Levels of the one-dimensional well sech(x), from integrals of the potential

On the whole line, H = −d²/dx² − g v(x), with v = sech(x). Write its levels as −κ², with κ₁ > κ₂ > …. Bound κ₁ for g = 0.1, 0.3, 0.76, 1.5, 2.5 and 8, using only integrals of v and its derivatives. Relative errors are in brackets.

Bounds are rounded outwards (lower ones down, upper ones up). Percentages come from the printed numbers.

The Faddeev–Zakharov trace identities say that Σκ = I₁ + m₀, Σκ³ = I₃ − 3m₂, Σκ⁵ = I₅ + 5m₄ and Σκ⁷ = I₇ − 7m₆. The I are the Korteweg–de Vries integrals below, and mₙ = −∫₀^∞ kⁿ ln|t(k)| dk/π, where t is the transmission amplitude. Since |t| ≤ 1, the mₙ are moments of a positive measure, and dropping them gives bounds that alternate in direction.

Here v′ = −sech(x) tanh(x) and v″ = (2 tanh²(x) − 1) sech(x). Over the whole line, and enclosed in interval arithmetic,
∫v = π ≈ 3.141593
∫v² = 2
∫v³ = π/2 ≈ 1.570796
∫v⁴ = 4/3 ≈ 1.3333333
∫v′² = 2/3 ≈ 0.66666667
∫vv′² = π/8 ≈ 0.3926991
∫v″² = 14/15 ≈ 0.9333333

I₁ = (1/4)∫gv ≈ 0.7853982g
I₃ = (3/16)∫g²v² ≈ 0.3750000g²
I₅ = (5/32)∫(g³v³ − g²v′²/2) ≈ 0.2454369g³ − 0.05208333g²
I₇ = (35/256)∫(g⁴v⁴ − 2g³vv′² + g²v″²/5) ≈ 0.1822917g⁴ − 0.1073787g³ + 0.02552083g²

For g ≤ 0.76 there is exactly one level: I₁ > 0 requires one, a wall at x = 0 removes at most one, and a validated node count finds none on either side of it. So κ₁ lies above I₁ and I₅^(1/5) (if I₅ > 0), and below I₃^(1/3) and I₇^(1/7). Cauchy–Schwarz does better: m₂² ≤ m₀m₄ raises the lower bound, and m₄² ≤ m₂m₆ lowers the upper one. Errors are measured from the middle of the node count's interval.
- g = 0.1: the four integrals are about 0.0785398, 0.00375000, −0.000275396 and 0.000166059. So κ₁ is above 0.078 (40%), and below 0.156 (21%) and 0.289 (124%). Cauchy–Schwarz leaves 0.094 (27%) to 0.147 (14%), and node counting gives 0.1290 < κ₁ < 0.1291.
- g = 0.3: the four integrals are about 0.235619, 0.0337500, 0.00193930 and 0.000874213. So κ₁ is above 0.235 (24%) and 0.286 (7.9%), and below 0.324 (4.3%) and 0.366 (18%). Cauchy–Schwarz leaves 0.298 (4.0%) to 0.3160 (1.8%), and node counting gives 0.31050 < κ₁ < 0.31051.
- g = 0.76: the four integrals are about 0.596903, 0.216600, 0.0776576 and 0.0284206. So κ₁ is above 0.5969 (0.56%) and 0.59984 (0.069%), and below 0.60056 (0.051%) and 0.6013 (0.17%). Cauchy–Schwarz leaves 0.59995 (0.051%) to 0.600322 (0.011%), and node counting gives 0.6002540 < κ₁ < 0.6002541.

With any number of levels, κ₁³ ≤ I₃, κ₁⁷ ≤ I₇ and κ₁² ≥ I₅/I₃. If κ₁³ has to exceed I₃/2, then κ₁⁵ + (I₃ − κ₁³)^(5/3) ≥ I₅ is stronger.
- g = 1.5: the four integrals are about 1.17810, 0.843750, 0.711162 and 0.617870. So κ₁ is below 0.945 (1.2%) and 0.933530 (0.0075%), and above 0.918 (1.7%) and 0.93330 (0.017%). As I₁ exceeds the best upper bound, there are at least two levels. Node counting gives 0.9334601 < κ₁ < 0.9334602, and numerically κ ≈ 0.9335 and 0.3055, whose cubes make up 99.8% of I₃.
- g = 2.5: the four integrals are about 1.96350, 2.34375, 3.50943 and 5.60248. So κ₁ is below 1.329 (4.0%) and 1.2792 (0.11%), and above 1.223 (4.3%) and 1.277673 (0.0062%). As I₁ exceeds the best upper bound, there are at least two levels. Node counting gives 1.277752 < κ₁ < 1.277753, and numerically κ ≈ 1.27775, 0.635377 and 0.0847644, whose cubes make up 99.98% of I₃.
- g = 8: the four integrals are about 6.28319, 24.0000, 122.330 and 693.322. So κ₁ is below 2.89 (15%) and 2.546 (1.6%), and above 2.25 (10%). As I₁ exceeds twice the best upper bound, there are at least three levels. Node counting gives 2.5048 < κ₁ < 2.5049, and numerically κ ≈ 2.5048, 1.8371, 1.2186, 0.64777 and 0.11994, whose cubes make up all but at most 0.01% of I₃.